Temple and Schur bounds for Ni₃Cr₂ as a 5-site fragment of the honeycomb lattice

Sites 1, 3, 5 are Ni²⁺ (s = 1); sites 2, 4 are Cr³⁺ (s = 3/2). H = Σ J Sᵢ·Sⱼ over 4 bonds (model values, cm⁻¹):
J = 8 on 1–3, 3–5
J = 7 on 3–4
J = 3 on 2–4
Bound E(S), the lowest energy of total spin S, and find the ground state's spin.

Bounds are rounded outwards (lower ones down, upper ones up), and the squared elements w and the terms of Schur's sum are rounded up. Errors and differences come from the printed numbers.

With S(…) summing spins, H is H₀ = 8 S(1,4,5)·S₃ plus V = 3 S₂·S₄ − S₃·S₄. If S(1,5), S(1,4,5) and S(1,3,4,5) have spins a, b and c, H₀ has Kambe's levels ε = −4 b(b+1) + 4 c(c+1) − 8. Piece by piece,
  3 S₂·S₄ ≥ −3×(3/2)×(3/2 + 1) = −11.25
  −S₃·S₄ ≥ −1×(3/2) = −1.5
So V ≥ −11.25 − 1.5 = −12.75.

By Weyl, a sector's nth level is at least its nth ε − 12.75; ρ is this bound for n = 2. Its first Kambe state has ⟨H⟩ = η ≥ E, where each bond of V adds J × projection factors × the dot product of the groups it joins. V's squared elements w to other states follow from 6j symbols, and only nonzero ones are listed. Temple gives E ≥ η − Σw/(ρ − η) if η < ρ. The Schur complement gives E ≥ L if L < ρ and Σ w/(ε − 12.75 − L) ≤ η − L.

S = 1, 18 multiplets: (a, b, c) = (2, 7/2, 5/2) at ε = −36, (1, 5/2, 3/2) at −28, (2, 5/2, 3/2) at −28, (0, 3/2, 1/2) at −20, …
  η = −36 + 3×(27/49)×(−21/4) − 1×(3/7)×(−9/2) = −42.75, and ρ = −40.75.
  To (2, 5/2, 3/2) at −28: w = 3²×24/35 < 6.1715
  To (2, 5/2, 5/2) at −8: w = (3×3 + 5×1)²×8/245 = 6.4
  Temple: E ≥ −42.75 − 12.5715/2 ≥ −49.036, worse than Weyl's −48.75.
  Schur: L = −44.615 works, as 6.1715/3.865 + 6.4/23.865 ≤ 1.59677 + 0.26818 = 1.86495 ≤ 1.865.

S = 2, 21 multiplets: (a, b, c) = (2, 7/2, 5/2) at ε = −36, (1, 5/2, 3/2) at −28, (2, 5/2, 3/2) at −28, (0, 3/2, 1/2) at −20, …
  η = −36 + 3×(27/49)×(−13/4) − 1×(3/7)×(−9/2) = −7731/196, between −39.4439 and −39.4438, and ρ = −40.75.
  To (2, 5/2, 3/2) at −28: w = 3²×8/5 = 14.4
  To (2, 5/2, 5/2) at −8: w = (13×3 + 35×1)²×8/12005 < 3.65
  To (2, 7/2, 7/2) at −8: w = 3²×486/2401 < 1.822
  To (2, 5/2, 7/2) at 20: w = 3²×4/2401 < 0.015
  Temple fails, as η ≥ ρ.
  Schur: L = −44.047 works, as 14.4/3.297 + 3.65/23.297 + 1.822/23.297 + 0.015/51.297 ≤ 4.3677 + 0.1567 + 0.0783 + 0.0003 = 4.603 ≤ 4.6031.

S = 0, 7 multiplets: (a, b, c) = (1, 5/2, 3/2) at ε = −28, (2, 5/2, 3/2) at −28, (0, 3/2, 3/2) at −8, (1, 3/2, 3/2) at −8, …
  η = −28 + 3×(21/25)×(−15/4) − 1×(3/5)×(−7/2) = −35.35. The lowest ε is degenerate, so Weyl's E ≥ −40.75 stands.

S = 3, 17 multiplets: (a, b, c) = (2, 7/2, 5/2) at ε = −36, (1, 5/2, 3/2) at −28, (2, 5/2, 3/2) at −28, (0, 3/2, 3/2) at −8, …
  η = −36 + 3×(27/49)×(−1/4) − 1×(3/7)×(−9/2) = −6759/196, between −34.4847 and −34.4846, and ρ = −40.75.
  To (2, 5/2, 3/2) at −28: w = 3²×64/35 < 16.46
  To (2, 5/2, 5/2) at −8: w = (3 + 35×1)²×8/12005 < 0.9623
  To (2, 7/2, 7/2) at −8: w = 3²×3645/9604 < 3.416
  To (2, 5/2, 7/2) at 20: w = 3²×15/4802 < 0.02812
  Temple fails, as η ≥ ρ.
  Schur: L = −42.783 works, as 16.46/2.033 + 0.9623/22.033 + 3.416/22.033 + 0.02812/50.033 ≤ 8.0965 + 0.0437 + 0.1551 + 0.0006 = 8.2959 ≤ 8.2983.

Diagonalization certifies −43.47977 ≤ E(1) ≤ −43.47976. Errors from that upper end, relative to η − E ≈ −42.75 + 43.47976 = 0.72976, with Schur and Ritz keeping the lowest Kambe states exactly:
  Weyl: ≥ −48.75 (722%)
  Temple: ≥ −49.036 (761%)
  1 state: ≥ −44.615 (156%), ≤ −42.75 (100%)
  3 states: ≥ −43.566 (12%), ≤ −43.253 (31%)
  6 states: ≥ −43.532 (7.2%), ≤ −43.282 (27%)
  13 states: ≥ −43.48008 (0.044%), ≤ −43.4783 (0.20%)
  15 states: ≥ −43.48004 (0.038%), ≤ −43.4786 (0.16%)
Second-order perturbation theory, −42.75 − 6.1715/8 − 6.4/28 ≈ −43.750, is too low by 37% of η − E.

For other spins Weyl gives E(4) ≥ −48.75 from (2, 7/2, 5/2), E(5) ≥ −20.75 from (2, 7/2, 7/2), E(6) ≥ 15.25 from (2, 7/2, 9/2). Schur improves that to E(4) ≥ −28.333. That leaves S = 1 and 2 open. With every sector diagonalized, E(1) ≤ −43.47976 and any other spin has E ≥ −40.821, so 1 is lowest, by at least 2.65876 cm⁻¹.